Which operators carry a lower bound: 4 electrons in 5 orbitals of borirene with its C2–C3 bond stretched to 2.20 Å

Borirene (C₂H₃B, SMILES B1C=C1, with its heavy atoms numbered from the left), with its C2–C3 bond stretched from 1.35 to 2.20 Å. Bond lengths in Å: B–C2, B–C3 1.48; C3–H6 1.07. We keep 4 electrons in 5 delocalized RHF/cc-pVDZ orbitals, named by their main parts, and freeze the other 16. Filled in the mean field: 1 = σ(C3–H6), 2 = π(B–C2–C3). Empty: 3 = π*(B–C3) − π*(B–C2), 4 = π*(B–C3) + π*(B–C2), 5 = σ*(C3–H6).

Let a_p and b_p remove an up and a down electron from orbital p, and E_pq = a_p†a_q + b_p†b_q. Then H = Σ h_pq E_pq + ½ Σ (pq|rs) (E_pq E_rs − δ_qr E_ps) is defined by these rounded integrals, with h_pq = h_qp and (pq|rs) = (qp|rs) = (rs|pq). Any others are set to zero. That can drop small repulsion integrals. With that and the rounding, this H is only a model of the active space. Energies are in millihartree.
h11 = −2055, h22 = −1321, h33 = −1261, h44 = −918, h55 = −1132, h15 = −107, h23 = 210, h24 = 105, h34 = −182
(11|11) = 704, (11|22) = 307, (11|33) = 361, (11|44) = 291, (11|55) = 649, (22|22) = 363, (22|33) = 367, (22|44) = 365, (22|55) = 299, (33|33) = 430, (33|44) = 349, (33|55) = 350, (44|44) = 417, (44|55) = 284, (55|55) = 656
(12|12) = 11, (13|13) = 22, (14|14) = 13, (15|15) = 154, (23|23) = 117, (24|24) = 70, (25|25) = 7, (34|34) = 82, (35|35) = 15, (45|45) = 8
(11|15) = 15, (11|23) = −112, (11|24) = −57, (11|34) = 99, (22|15) = 50, (33|15) = 69, (33|24) = −60, (44|15) = 52, (44|24) = 40, (55|15) = −12, (55|23) = −108, (55|24) = −54, (55|34) = 95
(12|13) = −15, (12|14) = −10, (12|25) = 7, (12|35) = −11, (12|45) = −8, (13|14) = 16, (13|25) = −10, (13|35) = 16, (13|45) = 12, (14|25) = −7, (14|35) = 12, (14|45) = 9, (15|23) = −39, (15|24) = −13, (15|34) = 35, (23|34) = −93, (25|35) = −10, (25|45) = −7, (35|45) = 11

E₀ is the lowest energy of this finite-basis H for 4 electrons with total spin 0. ⟨H⟩ is linear in the moments γ_pq = ⟨E_pq⟩ and Γ(pq|rs) = ⟨E_pq E_rs⟩ − δ_qr γ_ps, the spin-free one- and two-electron reduced density matrices (RDMs). As H is real, we can take the state to be real, with γ_pq = γ_qp and Γ(pq|rs) = Γ(rs|pq) = Γ(qp|sr). Minimizing ⟨H⟩ over all values of the moments that meet a chosen set of necessary conditions is a semidefinite program, and gives a lower bound (the variational 2-RDM method, or bootstrap).

Our operators are the excitations E_pq, the triplet excitations M_pq = √6 b_p†a_q, the singlet pairs S_pq = b_q a_p + b_p a_q, the triplet pairs T_pq = √6 a_q a_p, the hole pairs S† and T†, and c_p = √2 a_p and c†. The square roots only clear fractions. Averaging a state over all directions of its spin leaves γ and Γ unchanged, so we always do so, for trial states too. Then γ and Γ determine the averages of our operators' products. Normal ordering gives
⟨E_pq†E_rs⟩ = δ_pr γ_qs + Γ(qp|rs)
⟨M_pq†M_rs⟩ = 3δ_pr γ_qs − Γ(qp|rs) − 2Γ(qs|rp)
⟨S_pq†S_rs⟩ = Γ(pr|qs) + Γ(ps|qr)
⟨T_pq†T_rs⟩ = Γ(pr|qs) − Γ(ps|qr)
For holes, add 2δ_pq w_rs + 2δ_rs w_pq − δ_ps w_rq − δ_rq w_ps to each Γ(pq|rs), where w = δ − γ.

The N-representability conditions that we impose are:
- Sum rules, two for the number of electrons and one for the total spin: R = Σ γ_pp − 4, R_pq = Σ_r Γ(pq|rr) − 3γ_pq and V_pq = Σ_r Γ(pr|rq) are zero.
- Box bounds: 0 ≤ γ_pp ≤ 2, 0 ≤ Γ(pp|qq) ≤ 4, and any other γ is within ±1 and Γ within ±2.
- ⟨A†A⟩ ≥ 0 for each single operator A above.
- The square O†O has ⟨O†O⟩ ≥ 0 for every real combination O of the operators in a chosen basis, so that their moment matrix ⟨A†B⟩ is positive semidefinite. It has a block for each type of operator, and the constant 1 counts as type E. Complete blocks give the P (S, T), Q (S†, T†) and G (E, M) conditions.

This H is small enough to diagonalize, so we do that first. To make a trial state, we take the main kets of the exact lowest state, and optimize and round their amplitudes. This trial state, which we don't normalize, gives an upper bound. In its kets, pq creates the singlet pair a_p†b_q† + a_q†b_p†, and pp creates a_p†b_p†.
ψ = 200|11 22⟩ − 58|11 33⟩ − 17|22 55⟩ − 11|11 24⟩ − 10|11 44⟩ + 5|33 55⟩ − 4|12 35⟩ − 3|22 33⟩ − 2|12 45⟩ + 2|15 23⟩ − 2|22 34⟩ + |15 33⟩ + |15 34⟩ + |24 55⟩
Its energy is U ≈ −4533.609, and its correlation energy, counted from its first ket, is 55. The orbitals hold 1.98, 1.83, 0.16, 0.01 and 0.02 electrons. By the gap we mean U minus the lower bound, and by a gain or loss a rise or fall of the lower bound. We also use E₀ to judge our progress and decide when to stop.

We start with all 111 operators in the basis. The bound is then −4535.949, and the gap is 2.340. Adding the T1 and T2 conditions as well, ⟨O†O + OO†⟩ ≥ 0 for every cubic O, would leave 0.339. The question is which of our operators the bound needs, if we let the gap grow to a limit of about 7.3. Choices are made before rounding, and ties or very near ties are broken arbitrarily. Gains, losses and computed bounds follow from the rounded gaps, so a very small gain or loss shows as zero. Moments, matrix entries, weights and other diagnostics are each rounded from unrounded values, so they can disagree in the last digits, or show as zero when small. Numbers are computed in floating point unless they are called proved. Proved bounds are rounded outwards, and the windows between them come from the printed numbers, as do percentages. By the minimizer we mean the optimal moments, taken near their analytic centre if they aren't unique.

Leaving aside the smallest blocks:
block | operators | gap without it | gap with no other block
E | 26 | 34.7 | 51.4
M | 25 | 4.21 | 573
S | 15 | 11.49 | 1633
S† | 15 | 3.22 | 2043
T | 10 | 2.615 | 6390
T† | 10 | 2.340 | 6391

The dual solution is a certificate: it writes ⟨H⟩ as the bound plus nonnegative terms, such as weighted squares. A term's slack is its value in ψ, so the slacks add up to the gap and show where the bound, or ψ, falls short. In a tight certificate, an operator's square can therefore have a large weight only if the operator nearly annihilates ψ. A certificate's split into squares isn't unique, so squares that we quote in different places can come from different splits.

These are some of the certificate's main squares:
weight | operator | slack
413 | E15 − 0.09 E23 − 0.09 E55 + 0.13 + … | 0.18
133 | E11 + 0.99 E55 + 0.58 E34 − 1.83 + … | 0.25
86 | S44 + 0.36 S33 + 0.33 S24 + 0.18 S22 + … | 0.08
75 | S11† + 0.09 S22† + 0.09 S55† − 0.07 S23† + … | 0.14
62 | M15 − 0.27 M24 − 0.13 M34 + 0.09 M55 + … | 0.11
50 | S24 − 0.7 S33 − 0.21 S15 − 0.16 S55 + … | 0.02
18 | M23 − 0.43 M22 − 0.29 M32 − 0.26 M24 + … | 0.04
16 | E23 − 0.93 E24 − 0.27 E34 + 0.27 E32 + … | 0.02
Since E15 takes an electron from the nearly empty σ*(C3–H6), it nearly annihilates ψ, and its square averages to only 0.018 there.
The sum E11 + E55 counts the electrons in σ(C3–H6) and σ*(C3–H6) together, and that number fluctuates much less than its parts: its variance is 0.0015 in ψ, against 0.033 for E11 alone.
To see why S33 and S22 go together, note that S33|11 33⟩ = S22|11 22⟩. These kets have amplitudes −58 and 200 in ψ, so they cancel in S33 + 0.29 S22. Its square averages to 0.0011 in ψ, against 0.31 for S33 alone.

Losses from leaving out sum rules instead: the R_pp → 0.000; the other R_pq → 0.000; the spin rules → 0.109; all but R → 0.225.

We first remove the whole of blocks T†, c and c†, which leaves a gap of 2.340. We then try removing each operator in turn, and drop E44, M12, M13, M14, M21, M25, M31, M33, M35, M41, M44, M45, M52, M53, M54, S14, S25, S12†, S13†, S14†, S15†, S25†, S35†, S45†, T12, T13, T14, T25, T34, T35 and T45, which add little. That leaves a gap of 2.366. From here we remove one operator at a time. Removing an operator is like adding an infinite ε to its diagonal entry in the moment matrix. As ε grows, the bound falls at the rate Z, the operator's diagonal entry in the certificate's Gram matrix. But Z shrinks as other operators take over, at first over the range r = −Z/(dZ/dε). So Zr is a rough guide to the loss. It is usually too low, and far too low if the others can't take over fully. One extra solve gives Z and r for every operator, from the interior-point solver's Hessian on the central path at a barrier weight of gap/200. The first time, we try every removal by solving again. After that we try the four with the least Zr, five at random, and those that lost least when last tried. We take the one that loses least, and the tables show it with a random sample of the others that we tried.

Next we remove these, with the gap after each: E45 → 2.380; E13 → 2.400.

With 58 operators left, the gap is 2.400. We try 10 removals, and show 8.
operator | Z | r | Zr | loss
E25 | 8.3 | 0.0030 | 0.025 | 0.146
E41 | 0.021 | 1.1 | 0.023 | 0.022
M34 | 18 | 0.0036 | 0.065 | 17.93
S23 | 54 | 0.010 | 0.54 | 1.37
S22† | 2.8 | 0.0079 | 0.022 | 0.558
S23† | 1.8 | 0.012 | 0.022 | 1.33
S44† | 0.041 | 2.5 | 0.10 | 0.168
T24 | 37 | 0.0016 | 0.059 | 0.083
We remove E41.

With 57 operators left, the gap is 2.422. We try 11 removals, and show 8.
operator | Z | r | Zr | loss
1 | 364 | 0.00069 | 0.25 | 0.61
E14 | 19 | 0.0041 | 0.078 | 0.062
E15 | 365 | 0.021 | 7.7 | 49.6
E22 | 4.2 | 0.012 | 0.050 | 0.036
E25 | 6.6 | 0.0030 | 0.020 | 0.147
E31 | 0.030 | 0.77 | 0.023 | 0.024
S11 | 0.60 | 0.86 | 0.52 | 1.19
S23† | 1.8 | 0.012 | 0.022 | 1.35
We remove E31. That makes S33 matter more: its loss rises from 23.39 to 71.4.
The new minimizer has Γ(14|41) = −0.0117 (−0.0102 in ψ; coefficient 13 in ⟨H⟩, counting every term with this moment) and Γ(13|14) = −0.038 (−0.018 in ψ; coefficient 32 in ⟨H⟩). For A = E14, B = E25 and C = E31,
⟨A†A⟩ = γ44 + Γ(14|41) = 0.00055
⟨A†B⟩ = Γ(14|52) = 0.0004, ⟨B†B⟩ = γ55 + Γ(25|52) = 0.0045
⟨A†C⟩ = Γ(13|14) = −0.038, ⟨B†C⟩ = Γ(13|25) = 0.042, ⟨C†C⟩ = γ11 + Γ(13|31) = 1.82
So O = A − 0.3B + 0.03C has ⟨O†O⟩ = −0.00068, against 0.00093 in ψ.

With 56 operators left, the gap is 2.446. We try 12 removals, and show 8.
operator | Z | r | Zr | loss
E14 | 12 | 0.0033 | 0.040 | 0.038
E15 | 357 | 0.023 | 8.2 | 50.8
E22 | 4.2 | 0.012 | 0.050 | 0.037
E25 | 3.0 | 0.0049 | 0.015 | 0.138
M24 | 10 | 0.0032 | 0.032 | 0.441
S44 | 90 | 0.018 | 1.6 | 53.0
S45 | 47 | 0.0089 | 0.42 | 0.286
S22† | 2.8 | 0.0077 | 0.022 | 0.55
We remove E22, which counts the electrons in π(B–C2–C3). That makes the constant matter more: its loss rises from 0.60 to 26.06.

With 55 operators left, the gap is 2.483. We try 15 removals, and show 8.
operator | Z | r | Zr | loss
E14 | 11 | 0.0042 | 0.046 | 0.187
M24 | 11 | 0.0036 | 0.040 | 0.484
S12 | 0.30 | 1.0 | 0.30 | 0.57
S13 | 0.76 | 0.13 | 0.10 | 0.232
S35 | 49 | 0.017 | 0.83 | 0.67
S22† | 4.4 | 0.0055 | 0.024 | 0.56
S33† | 0.54 | 0.090 | 0.049 | 1.30
T24 | 25 | 0.0017 | 0.043 | 0.042
We remove T24. That makes E11 matter more: its loss rises from 29.3 to 52.1.
The new minimizer has Γ(12|54) = 0.0032 (0.0009 in ψ; coefficient −16 in ⟨H⟩) and Γ(14|52) = −0.0018 (−0.0002 in ψ; coefficient −14 in ⟨H⟩). For A = T15 and B = T24,
⟨A†A⟩ = Γ(11|55) − Γ(15|51) = 0.000
⟨A†B⟩ = Γ(12|54) − Γ(14|52) = 0.0051, ⟨B†B⟩ = Γ(22|44) − Γ(24|42) = 0
So O = A − B has ⟨O†O⟩ = −0.010, against 0.0016 in ψ.

With 54 operators left, the gap is 2.525. We try 17 removals, and show 7.
operator | Z | r | Zr | loss
E11 | 156 | 0.017 | 2.7 | 52.1
E14 | 15 | 0.0070 | 0.11 | 0.383
M24 | 10 | 0.0043 | 0.043 | 0.54
M43 | 1.5 | 0.16 | 0.24 | 0.310
M55 | 8.9 | 0.012 | 0.11 | 0.141
S24† | 0.45 | 0.35 | 0.16 | 0.430
T23 | 4.2 | 0.010 | 0.042 | 0.244
We remove M55, which flips the spin in σ*(C3–H6).
The new minimizer has Γ(12|31) = 0.007 (0.000 in ψ; coefficient −30 in ⟨H⟩) and Γ(15|51) = 0.0020 (0.0003 in ψ; coefficient 154 in ⟨H⟩). For A = M11, B = M55, C = M23 and D = M32,
⟨A†A⟩ = 3γ11 − 3Γ(11|11) = 0.0026
⟨A†B⟩ = −Γ(11|55) − 2Γ(15|51) = −0.0060, ⟨B†B⟩ = 3γ55 − 3Γ(55|55) = 0.0091
⟨A†C⟩ = −Γ(11|23) − 2Γ(12|31) = −0.0044, ⟨B†C⟩ = −Γ(23|55) − 2Γ(25|53) = −0.0032, ⟨C†C⟩ = 3γ33 − 2Γ(22|33) − Γ(23|32) = 0.468
⟨A†D⟩ = −Γ(11|23) − 2Γ(12|31) = −0.004, ⟨B†D⟩ = −Γ(23|55) − 2Γ(25|53) = −0.003, ⟨C†D⟩ = −3Γ(23|23) = 1.591, ⟨D†D⟩ = 3γ22 − 2Γ(22|33) − Γ(23|32) = 5.48
So O = A + 0.6B + 0.5C − 0.14D has ⟨O†O⟩ = −0.0044, against 0.0090 in ψ.

With 53 operators left, the gap is 2.666. We try 12 removals, and show 8.
operator | Z | r | Zr | loss
E33 | 0.72 | 0.46 | 0.33 | 1.50
E35 | 17 | 0.0068 | 0.12 | 0.173
E43 | 1.8 | 0.21 | 0.38 | 2.32
E52 | 0.14 | 0.87 | 0.12 | 0.191
M15 | 79 | 0.015 | 1.2 | 20.93
S22† | 6.3 | 0.0060 | 0.038 | 0.48
S24† | 0.46 | 0.31 | 0.14 | 0.41
S33† | 0.70 | 0.092 | 0.064 | 1.53
We remove E35.
The new minimizer has Γ(12|35) = 0.044 (0.034 in ψ; coefficient −22 in ⟨H⟩) and Γ(12|12) = 0.017 (0.008 in ψ; coefficient 11 in ⟨H⟩). For A = E12, B = E35, C = E21 and D = E53,
⟨A†A⟩ = γ22 + Γ(12|21) = 0.0159
⟨A†B⟩ = Γ(12|53) = 0.0017, ⟨B†B⟩ = γ55 + Γ(35|53) = 0.0164
⟨A†C⟩ = Γ(12|12) = 0.0174, ⟨B†C⟩ = Γ(12|35) = 0.0440, ⟨C†C⟩ = γ11 + Γ(12|21) = 0.165
⟨A†D⟩ = Γ(12|35) = 0.0440, ⟨B†D⟩ = Γ(35|35) = 0.0092, ⟨C†D⟩ = Γ(12|53) = 0.002, ⟨D†D⟩ = γ33 + Γ(35|53) = 0.156
So O = A + 0.8B − 0.3C − 0.3D has ⟨O†O⟩ = −0.0040, against 0.021 in ψ.

With 52 operators left, the gap is 2.839. We try 13 removals, and show 5.
operator | Z | r | Zr | loss
E21 | 0.60 | 0.11 | 0.066 | 0.103
E25 | 3.2 | 0.011 | 0.035 | 0.42
M32 | 2.2 | 0.30 | 0.66 | 1.11
S23 | 59 | 0.025 | 1.5 | 15.13
T15 | 73 | 0.00040 | 0.029 | 0.27
We remove E21, which moves an electron from σ(C3–H6) to π(B–C2–C3). That makes S11† matter more: its loss rises from 3.89 to 9.89.
The new minimizer has Γ(12|35) = 0.045 (0.034 in ψ; coefficient −22 in ⟨H⟩) and Γ(12|12) = 0.020 (0.008 in ψ; coefficient 11 in ⟨H⟩). For A = E12, B = E53, C = E54 and D = E21,
⟨A†A⟩ = γ22 + Γ(12|21) = 0.01507
⟨A†B⟩ = Γ(12|35) = 0.0449, ⟨B†B⟩ = γ33 + Γ(35|53) = 0.1547
⟨A†C⟩ = Γ(12|45) = 0.0047, ⟨B†C⟩ = γ34 + Γ(35|54) = 0.0054, ⟨C†C⟩ = γ44 + Γ(45|54) = 0.012
⟨A†D⟩ = Γ(12|12) = 0.0204, ⟨B†D⟩ = Γ(12|53) = 0.002, ⟨C†D⟩ = Γ(12|54) = 0.002, ⟨D†D⟩ = γ11 + Γ(12|21) = 0.164
So O = A − 0.3B − 0.2C − 0.1D has ⟨O†O⟩ = −0.00094, against 0.012 in ψ.

With 51 operators left, the gap is 2.942. We try 16 removals, and show 6.
operator | Z | r | Zr | loss
E32 | 4.9 | 0.31 | 1.5 | 26.75
E52 | 0.093 | 1.0 | 0.093 | 0.15
M22 | 19 | 0.038 | 0.72 | 9.30
S45 | 53 | 0.014 | 0.74 | 0.34
S23† | 3.9 | 0.0081 | 0.032 | 2.15
T23 | 2.4 | 0.0069 | 0.017 | 4.00
We remove E52, which moves an electron from π(B–C2–C3) to σ*(C3–H6).
The new minimizer has Γ(12|35) = 0.044 (0.034 in ψ; coefficient −22 in ⟨H⟩) and Γ(12|45) = 0.0063 (0.0049 in ψ; coefficient −16 in ⟨H⟩). For A = E12, B = E54, C = E53 and D = E52,
⟨A†A⟩ = γ22 + Γ(12|21) = 0.0148
⟨A†B⟩ = Γ(12|45) = 0.0063, ⟨B†B⟩ = γ44 + Γ(45|54) = 0.0114
⟨A†C⟩ = Γ(12|35) = 0.0439, ⟨B†C⟩ = γ34 + Γ(35|54) = 0.0037, ⟨C†C⟩ = γ33 + Γ(35|53) = 0.156
⟨A†D⟩ = Γ(12|25) = 0.014, ⟨B†D⟩ = γ24 + Γ(25|54) = −0.102, ⟨C†D⟩ = γ23 + Γ(25|53) = −0.009, ⟨D†D⟩ = γ22 + Γ(25|52) = 1.82
So O = A − 0.8B − 0.3C − 0.05D has ⟨O†O⟩ = −0.0038, against 0.010 in ψ.

With 50 operators left, the gap is 3.09. We try 14 removals, and show 5.
operator | Z | r | Zr | loss
E53 | 4.6 | 0.14 | 0.64 | 1.13
M43 | 1.4 | 0.22 | 0.31 | 0.36
S22† | 7.2 | 0.0065 | 0.047 | 4.28
S44† | 0.053 | 2.1 | 0.11 | 0.25
T15 | 73 | 0.00042 | 0.031 | 4.00
We remove S44†.
The new minimizer has Γ(14|14) = −0.07 (0.00 in ψ; coefficient 13 in ⟨H⟩) and Γ(13|14) = −0.045 (−0.018 in ψ; coefficient 32 in ⟨H⟩). For A = S11†, B = S55†, C = S34† and D = S44†,
⟨A†A⟩ = 4 − 4γ11 + 2Γ(11|11) = 0.03978
⟨A†B⟩ = 2Γ(15|15) = −0.3550, ⟨B†B⟩ = 4 − 4γ55 + 2Γ(55|55) = 3.96
⟨A†C⟩ = 2Γ(13|14) = −0.0908, ⟨B†C⟩ = 2Γ(35|45) = 0.01, ⟨C†C⟩ = 2 − γ33 − γ44 + Γ(33|44) + Γ(34|43) = 1.83
⟨A†D⟩ = 2Γ(14|14) = −0.139, ⟨B†D⟩ = 2Γ(45|45) = 0.01, ⟨C†D⟩ = −2γ34 + 2Γ(34|44) = −0.01, ⟨D†D⟩ = 4 − 4γ44 + 2Γ(44|44) = 3.96
So O = A + 0.09B + 0.05C + 0.03D has ⟨O†O⟩ = −0.0012, against 0.0063 in ψ.

Next we remove S45, which leaves a gap of 3.74.

With 48 operators left, the gap is 3.74. We try 17 removals, and show 6.
operator | Z | r | Zr | loss
E32 | 5.8 | 0.30 | 1.7 | 26.8
M11 | 59 | 0.061 | 3.6 | 7.06
M24 | 12 | 0.0095 | 0.11 | 0.67
S12 | 0.30 | 1.1 | 0.33 | 0.63
S35 | 54 | 0.032 | 1.7 | 10.62
S23† | 4.0 | 0.0084 | 0.034 | 2.08
We remove S12, which takes a singlet pair from σ(C3–H6) and π(B–C2–C3).
The new minimizer has Γ(13|25) = 0.065 (0.02 in ψ; coefficient −20 in ⟨H⟩), Γ(33|55) = 0.001 (0.005 in ψ), Γ(15|23) = 0.089 (0.073 in ψ; coefficient −78 in ⟨H⟩), Γ(11|22) = 3.61, Γ(12|21) = −1.80 and Γ(35|53) = 0.001. For O = S35 − 0.1 S12,
⟨O†O⟩ = [Γ(33|55) + Γ(35|53)] + 0.01[Γ(11|22) + Γ(12|21)] − 0.2[Γ(13|25) + Γ(15|23)] = 0.0020 + 0.0181 − 0.0308 = −0.0107, against 0.0055 in ψ.

With 47 operators left, the gap is 4.37. We try 13 removals, and show 6.
operator | Z | r | Zr | loss
E23 | 60 | 0.020 | 1.2 | 40.2
M24 | 12 | 0.010 | 0.12 | 0.55
M43 | 1.8 | 0.30 | 0.54 | 0.72
S22 | 3.6 | 0.70 | 2.5 | 11.13
S23 | 51 | 0.029 | 1.5 | 91.4
T23 | 2.3 | 0.010 | 0.023 | 4.00
We remove M24. That makes E11 matter more: its loss rises from 95.9 to 144.2.
The new minimizer has Γ(14|25) = 0.07 (0.02 in ψ; coefficient −14 in ⟨H⟩) and Γ(12|45) = −0.006 (0.005 in ψ; coefficient −16 in ⟨H⟩). For A = M24, B = M15, C = M42 and D = M51,
⟨A†A⟩ = 3γ44 − 2Γ(22|44) − Γ(24|42) = 0.023
⟨A†B⟩ = −2Γ(12|45) − Γ(15|42) = 0.017, ⟨B†B⟩ = 3γ55 − 2Γ(11|55) − Γ(15|51) = 0.061
⟨A†C⟩ = −3Γ(24|24) = 0.32, ⟨B†C⟩ = −2Γ(14|25) − Γ(15|24) = −0.18, ⟨C†C⟩ = 3γ22 − 2Γ(22|44) − Γ(24|42) = 5.46
⟨A†D⟩ = −2Γ(14|25) − Γ(15|24) = −0.18, ⟨B†D⟩ = −3Γ(15|15) = 0.52, ⟨C†D⟩ = −2Γ(12|45) − Γ(15|42) = 0.02, ⟨D†D⟩ = 3γ11 − 2Γ(11|55) − Γ(15|51) = 5.93
So O = A − 0.9B − 0.1C + 0.1D has ⟨O†O⟩ = −0.071, against 0.013 in ψ.

With 46 operators left, the gap is 4.92. We try 16 removals, and show 6.
operator | Z | r | Zr | loss
E55 | 168 | 0.024 | 4.0 | 146.2
M23 | 7.2 | 0.017 | 0.12 | 0.66
M43 | 2.1 | 0.35 | 0.74 | 1.31
S24 | 61 | 0.021 | 1.3 | 36.6
S24† | 0.69 | 0.24 | 0.17 | 1.17
T23 | 2.5 | 0.010 | 0.025 | 4.00
We remove M23.

With 45 operators left, the gap is 5.58. We try 12 removals, and show 6.
operator | Z | r | Zr | loss
E14 | 6.6 | 0.012 | 0.079 | 8.29
E32 | 7.3 | 0.45 | 3.3 | 35.7
E54 | 6.3 | 0.024 | 0.15 | 38.1
M34 | 33 | 0.035 | 1.2 | 23.64
S24† | 0.71 | 0.26 | 0.18 | 1.17
S34† | 0.39 | 1.8 | 0.70 | 0.97
We remove S34†.

Every removal that we try now would take the gap past our limit, so we stop. A check of all the removals shows that the cheapest, of S55†, would raise it to 7.34. We end with these 44 operators, for which the bound is −4540.16 and the gap is 6.55:
Block E: all but E13, E21, E22, E31, E35, E41, E44, E45 and E52
Block M: M11, M15, M22, M32, M34, M42, M43, M51
Block S: all but S12, S14, S25 and S45
Block S†: S11†, S22†, S23†, S24†, S33†, S55†
Block T: T15, T23

Losses don't add. Two operators that can stand in for each other lose more together than the sum, and two that need each other lose less. We try a random 40 of the 571 pairs that share an orbital or a block. These are the three that lose most relative to the sum, the two that lose least, and three more at random:
A | B | without A | without B | without both
E15 | E51 | 137.2 | 7.09 | 537
E23 | E34 | 138.4 | 32.9 | 142.0
E25 | E54 | 4.41 | 38.2 | 42.5
E32 | S33† | 35.8 | 0.98 | 37.4
E33 | S35 | 25.1 | 10.12 | 68.2
M15 | M42 | 90.1 | 27.8 | 90.8
M34 | S24 | 24.2 | 39.1 | 66.1
S33 | S33† | 86.1 | 0.98 | 164.1

The sum-of-squares certificate for the conditions that we chose, rounded to rational numbers and verified in exact arithmetic, proves E₀ ≥ −4540.16. These are some of its main squares:
weight | operator | slack
293 | E15 − 0.12 E23 + 0.09 E51 − 0.09 E32 + … | 0.5
220 | E55 + 0.98 E11 − 0.37 E23 − 2 + … | 0.5
133 | M15 + 0.18 M11 − 0.09 M51 − 0.05 M34 + … | 0.7
65 | S44 + 0.55 S33 + 0.24 S24 + 0.23 S22 + … | 0.7
58 | S24 − 0.64 S33 − 0.19 S23 − 0.14 S55 + … | 0.1
45 | E23 + 0.29 E32 − 0.11 E43 + 0.09 E24 + … | 0.1
Note that E15|22 55⟩ = E51|11 22⟩. These kets have amplitudes −17 and 200 in ψ, so they cancel in E15 + 0.085 E51. Its square averages to 0.0034 in ψ, against 0.018 for E15 alone.

With the trial state, we have proved −4540.16 ≤ E₀ ≤ −4533.60, a window of 6.56, or 12% of ψ's correlation energy. Our earlier diagonalization gave E₀ ≈ −4533.94, so the lower bound is off by 6.22 and the upper by 0.34.